16 spin-½ electrons on Haldane's sphere at 2l = 11 with V₁ repulsion, total spin 2

N = 16 spin-½ electrons share the 12 orbitals of one Landau level on a sphere, a finite shell with l = 11/2. That is the value 2l = (3/4) N − 1 of the singlet ν = 4/3 state. With n_m the number of pairs of angular momentum 2l − m (spin triplets for odd m, singlets otherwise), and Haldane's pseudopotentials V_m as coefficients,
H = n₁.
Bound the lowest energy E with total spin S = 2.

After allowing for any numerical error, bounds are rounded outwards (lower ones down, upper ones up), and the certificate's constant down. Gaps come from the printed numbers.

The 12 numbers n_m ≥ 0 sum to 120, of which S(S + 1)/2 + 3N(N − 2)/8 = 87 are triplets. Spread evenly over the pair states they give 27.68, the mean energy of all 51,480 states with S = S_z = 2. The best S = 2 vector in 3,046 occupation states (0.4 s) gives E ≤ 23.39. Gaps to the upper bound are given as shares of the 4.29 gained below that mean.

Minimizing ⟨H⟩ over mean n_m, under conditions that every state obeys, bounds E from below. The rank-k density multipole has the square G_k = 16 + 2 Σ R_k(m) n_m ≥ 0, where the 6j symbol in R_k(m) = 12(−1)^m{11/2 11/2 11−m; 11/2 11/2 k} makes it a polynomial in x = (11 − m)(12 − m)/71.5 − 1: R₁ = x, R₂ = (429 x² + 6 x − 143)/280. The spin density gives G′_k = 48 + 2 (Σ_triplet − 3 Σ_singlet) R_k n_m ≥ 0. The eight holes form h_m = n_m − (1/3) w_m ≥ 0 pairs in a channel of w_m states, so n₀ ≥ 23/3, n₁ ≥ 21, n₂ ≥ 19/3 and so on.
The G_k with k ≤ 8 leave the bound at the trivial 0.
With G₁, …, G₁₀ alone, the minimum 5.54 has n₀ = 33, n₁ ≈ 5.5499, n₃ ≈ 25.74, n₅ ≈ 17.73, n₇ ≈ 17.34, n₉ ≈ 16.13 and n₁₁ ≈ 4.51, where R₁₀ ≈ 2×10⁻⁵, −0.0003, −0.016, −0.165, −0.478, −0.055, 1.000 and G₁ = G₇ = G₈ = G₉ = G₁₀ = 0.
Each row gives the bound, and the multipole that its minimum violates most (relative to its constant term), both from unrounded n_m.
conditions | E ≥ | gap | worst multipole | time
G_k, k ≤ 8 | 0.00 | 545% | G′₁ = −126 | 2 ms
G_k, k ≤ 10 | 5.54 | 416% | G′₁ = −191 | 2 ms
G_k, k ≤ 11 | 8.48 | 348% | G′₁ = −71 | 3 ms
all G_k, G′_k | 17.96 | 127% | all ≥ 0 | 7 ms
+ holes | 21.00 | 56% | all ≥ 0 | 10 ms

A rounded certificate for the full linear program subtracts
h₁
from H, leaving the constant 21.00000 and pair energies ≥ 0.00000. So E ≥ 0 + 21.00000 ≥ 21.00. The best trial state's excess of 2.39 over that sits, by unrounded values, in h₁ (100%).

For cubic O, O†O + OO† has no three-body part, so it constrains the n_m too. Its positivity for O = a†a†a† (T1: 28 blocks up to 4×4, 40 ms) leaves the bound as it is. Adding O = a†a†a (T2: 33 blocks up to 12×12, 0.1 s) gives 21.27 (gap 49%). In all, 21.27 ≤ E ≤ 23.39, with the lower bound from the run with T2, whose own certificate isn't printed.

The mean n_m for m ≤ 9 at each optimum, and the structure factor from all the unrounded n_m (uncertified):
m | x | spread evenly | linear program | + T1, T2 | best trial
0 | 0.85 | 9.73 | 9.12 | 10.29 | 9.83
1 | 0.54 | 27.68 | 21.00 | 21.28 | 23.39
2 | 0.26 | 8.04 | 10.24 | 7.97 | 8.12
3 | 0.01 | 22.41 | 32.20 | 29.50 | 26.65
4 | −0.22 | 6.35 | 5.00 | 6.84 | 6.65
5 | −0.41 | 17.14 | 13.00 | 16.57 | 16.51
6 | −0.58 | 4.65 | 3.67 | 3.70 | 4.16
7 | −0.72 | 11.86 | 10.93 | 10.02 | 10.94
8 | −0.83 | 2.96 | 3.82 | 2.59 | 2.69
9 | −0.92 | 6.59 | 8.55 | 7.67 | 7.24
G_k/16 for k = 1, …, 11, linear program: 0, 0, 0, 1.35, 1.14, 0, 0, 0, 0.41, 0.44, 0.23.
+ T1, T2: 0.005, 0.09, 0.37, 1.40, 0.53, 0.25, 0.08, 0.11, 0.27, 0.43, 0.22.
Best trial: 0.00, 0.26, 0.28, 1.06, 0.42, 0.36, 0.09, 0.29, 0.24, 0.45, 0.20.

The same conditions, spin by spin:
S | E ≥ | E ≤
0 | 21.00 | 21.30
1 | 21.00 | 22.20
2 | 21.27 | 23.39
3 | 23.49 | 25.43
4 | 26.94 | 28.01
The ground state must have S = 0, 1 or 2. A Zeeman term −B S_z forces S = 4 when B > 4.52, and can't when 0 ≤ B < 1.77.